Valence bonds for a Heisenberg magnet on a triangle with three tails

Site i has spin sᵢ and spin vector Sᵢ (ħ = 1). Enclose the lowest level E₀ of total spin 0, for
  (a) H = 3S₁·S₂ + S₁·S₃ + 3S₁·S₄ + S₂·S₃ + 3S₂·S₅ + 3S₃·S₆, with all spins 1/2
  (b) H = 3S₁·S₂ + 3S₁·S₃ + 2S₁·S₄ + 3S₂·S₃ + 3S₂·S₅ + 2S₃·S₆, with all spins 1/2
  (c) H = 2S₁·S₂ + 2S₁·S₃ + S₁·S₄ + 2S₂·S₃ + S₂·S₅ + S₃·S₆, with all spins 1/2

Bounds, including those on percentages, are rounded outwards (lower ones down, upper ones up). Percentages come from the rounded numbers as printed.

(a) Let (i j) be the singlet ↑ᵢ↓ⱼ − ↓ᵢ↑ⱼ. A basis is a = (1 2)(3 4)(5 6), b = (1 6)(2 3)(4 5), c = (1 2)(3 6)(4 5), d = (1 4)(2 3)(5 6), e = (1 6)(2 5)(3 4). The operator Tᵢⱼ = ½ − 2Sᵢ·Sⱼ is 1 minus the swap, and crossed bonds reduce by (1 3)(2 4) = (1 2)(3 4) + (1 4)(2 3). It turns a, b, c, d, e into
  T₁₂: 2a, −c, 2c, −a, −a
  T₁₃: a + d, b + c, b + c, a + d, −a − b − c − d
  T₁₄: −d, −d, a + b + c + d + e, 2d, a + b + c + d + e
  T₂₃: −d, 2b, −b, 2d, −b
  T₂₅: −e, −e, a + b + c + d + e, a + b + c + d + e, 2e
  T₃₆: −c, −c, 2c, a + b + c + d + e, a + b + c + d + e
Here H = 7/2 + K/2 with K = −3T₁₂ − T₁₃ − 3T₁₄ − T₂₃ − 3T₂₅ − 3T₃₆, and
  Ka = −7a + 3c + 3d + 3e
  Kb = −3b + 5c + 3d + 3e
  Kc = −6a − 6b − 19c − 6d − 6e
  Kd = −4a − 6b − 6c − 15d − 6e
  Ke = −2a − 4b − 5c − 5d − 12e

The characteristic polynomial is x⁵ + 56x⁴ + 1174x³ + 11568x² + 53433x + 91800 = (x² + 16x + 51)(x³ + 40x² + 483x + 1800). At x = −21.28 − u, x³ + 40x² + 483x + 1800 is −(u³ + 23.84u² + 139.1152u + 1.10…), which has no zero for u ≥ 0, and at x = −21.27 it has the other sign, about 0.28. The factor x² + 16x + 51 first vanishes at −8 − √13 ≈ −11.61. So the lowest root lies between −21.28 and −21.27. Hence −7.14 ≤ E₀ ≤ −7.135. The best single pairing, (1 4)(2 5)(3 6), has −27/4, so resonance supplies between 5.3% and 5.5% of E₀.

(b) Here H = 4 + K/2 with K = −3T₁₂ − 3T₁₃ − 2T₁₄ − 3T₂₃ − 3T₂₅ − 2T₃₆, and
  Ka = −9a + 2c + 2d + 3e
  Kb = −9b + 2c + 2d + 3e
  Kc = −5a − 5b − 18c − 5d − 5e
  Kd = −5a − 5b − 5c − 18d − 5e
  Ke = 2a + 2b − c − d − 10e

The characteristic polynomial is x⁵ + 64x⁴ + 1586x³ + 19028x² + 110493x + 248508 = (x + 9)(x + 13)(x³ + 42x² + 545x + 2124). At x = −20.34 − u, x³ + 42x² + 545x + 2124 is −(u³ + 19.02u² + 77.5868u + 0.220…), and at x = −20.33 it is about 0.55. The factor x + 13 vanishes at −13 and x + 9 vanishes at −9. So the lowest root lies between −20.34 and −20.33. Hence −6.17 ≤ E₀ ≤ −6.165. The best single pairing, (1 4)(2 5)(3 6), has −21/4, so resonance supplies between 14% and 15% of E₀.

(c) Here H = 9/4 + K/2 with K = −2T₁₂ − 2T₁₃ − T₁₄ − 2T₂₃ − T₂₅ − T₃₆, and
  Ka = −6a + c + d + e
  Kb = −6b + c + d + e
  Kc = −2a − 2b − 10c − 2d − 2e
  Kd = −2a − 2b − 2c − 10d − 2e
  Ke = 2a + 2b − 4e

The characteristic polynomial is x⁵ + 36x⁴ + 504x³ + 3416x² + 11136x + 13824 = (x + 6)(x + 8)²(x² + 14x + 36). The lowest root is −7 − √13 ≈ −10.6056. Hence E₀ = −5/4 − √13/2 ≈ −3.0528. The best single pairing, (1 2)(3 6)(4 5), has −9/4, so resonance supplies about 26% of E₀.